Lower bounds from spin-reflection positivity for a C₁₁H₁₁ radical with one square in the Hubbard model

The molecule is C₁₁H₁₁, with the SMILES [CH2]C=CC(=CC=C)C1=CC=C1. Its 11 carbons, numbered in that order, have one π orbital each, and the 11 bonds are 1–2–…–7, 8–9–10–11, 4–8 and 8–11. The Hamiltonian is H = −t Σ hᵢⱼ + U Σ nᵢ↑nᵢ↓, where hᵢⱼ = Σσ (c†ᵢσ cⱼσ + h.c.) hops along a bond. Here t = 1 and U = 2, so energies are in units of t.

E(M) is the lowest energy of this finite lattice model with 11 π electrons and Sᶻ = M, that is, with total spin at least M. We certify these energies and the spin gap.

Bounds are rounded outwards (lower ones down, upper ones up), unless marked ≈. Differences and percentages come from the printed numbers.

Atoms 1, 3, 5, 7, 8 and 10 form one sublattice, against five in the other, and we start from half the difference, M = 1/2. Exchange particles and holes for the down spins, with a sign on one sublattice. A state becomes a 462×462 matrix W, indexed by the occupations a of six up electrons and b of six down holes. H acts as L(W) = TW + WT + D∘W, where T is the spinless hopping, ∘ multiplies entries, and D(a, b) = 12 − 2a·b. The cross term is minus a Gram matrix.

Replacing a Hermitian W by |W| can't raise that term and changes no other, so some lowest state has W₀ ⪰ 0 (Lieb). If W ≻ 0 and L(W) ⪰ eW, then E(1/2) tr(W₀W) = tr(W₀L(W)) ≥ e tr(W₀W). This matrix form of Barta's bound needs only 462×462 factorizations for 213,444 amplitudes. The Hückel levels are ±2.288, ±1.732, ±1.414, ±0.874 and 0 (three times). W = 1 has L(W) = 2T, so the lowest six give e ≈ 2×(−6.308) = −12.616. The best determinant found gives −8.00302 and a converged Lanczos vector −8.54325. Errors below are measured from the latter, as shares of the correlation energy between the two, 0.54023.

The matrix exp(−βT) is a projected spin-density-wave state, and multiplying its entries by exp(−gD), a Gutzwiller factor, keeps it positive. With tr W² = 1 and δ = 10⁻⁷ added to the diagonal, the largest e and the Rayleigh quotient bracket E(1/2) (a dash is below −100):

β | g = 0 | g = 0.05 | g = 0.1 | g = 0.2 | g = 0.3
0.3 | [−10.1, −5.5] | [−10.3, −5.1] | [−10.5, −4.8] | [−10.8, −4.1] | [−11.0, −3.5]
0.5 | [−9.39, −7.1] | [−9.46, −6.9] | [−9.7, −6.6] | [−10.0, −5.9] | [−10.3, −5.2]
0.7 | [−21, −7.84] | [−9.8, −7.76] | [−9.18, −7.60] | [−9.49, −7.0] | [−9.9, −6.4]
1.5 | [–, −7.98] | [−43, −8.23] | [−17.7, −8.38] | [−8.95, −8.38] | [−9.24, −8.04]
3 | [–, −7.76] | [−59, −8.07] | [−29, −8.30] | [−17.7, −8.458] | [−15.0, −8.25]
10 | [–, −7.70] | [−98, −8.02] | [−64, −8.24] | [−45, −8.42] | [−43, −8.24]

The best lower bound here, at β = 1.5 and g = 0.2, errs by 75%, and the best upper bound, at β = 3 and g = 0.2, by 16%. The latter state's own lower bound is worse than that of W = 1. Lanczos vectors grown from W = 1 needn't be positive, so δ is tuned for their lower bounds.

steps | least eigenvalue of W | δ | E(1/2) ≥ | error | E(1/2) ≤ | error
4 | −0.03 | 0.1 | −10.16 | 299% | −7.188 | 251%
8 | −0.009 | 0.03 | −9.28 | 136% | −8.442 | 19%
12 | −0.002 | 0.03 | −9.98 | 266% | −8.525 | 3.4%
16 | −7×10⁻⁴ | 0.01 | −9.67 | 209% | −8.532 | 2.1%
24 | −3×10⁻⁴ | 0.003 | −9.11 | 105% | −8.5409 | 0.43%
32 | −2×10⁻⁴ | 0.001 | −8.93 | 72% | −8.54295 | 0.056%

After 92 Lanczos steps, W's eigenvalues begin 0.743, 0.476, 0.265, 0.143 and 0.136. With δ = 10⁻⁹ it proves −8.54326 ≤ E(1/2) ≤ −8.54325, in 3.4 s. Other sectors go the same way.

M | size of W | free electrons | E(M) ≥ | E(M) ≤ | E(M) − E(M − 1)
1/2 | 462 | −12.616 | −8.5433 | −8.5432 | –
3/2 | 330 | −12.616 | −8.4464 | −8.4463 | [0.0968, 0.0970]
5/2 | 165 | −10.868 | −7.2269 | −7.2268 | [1.2194, 1.2196]
7/2 | 55 | −8.040 | −5.3708 | −5.3707 | [1.8560, 1.8562]
9/2 | 11 | −4.576 | −3.0934 | −3.0933 | [2.2773, 2.2775]
11/2 | 1 | 0.000 | 0.0000 | 0.0000 | [3.0933, 3.0934]

So the ground state is a doublet, and the lowest state of higher spin is 0.0968 to 0.0970 above it, against 0.000 for free electrons.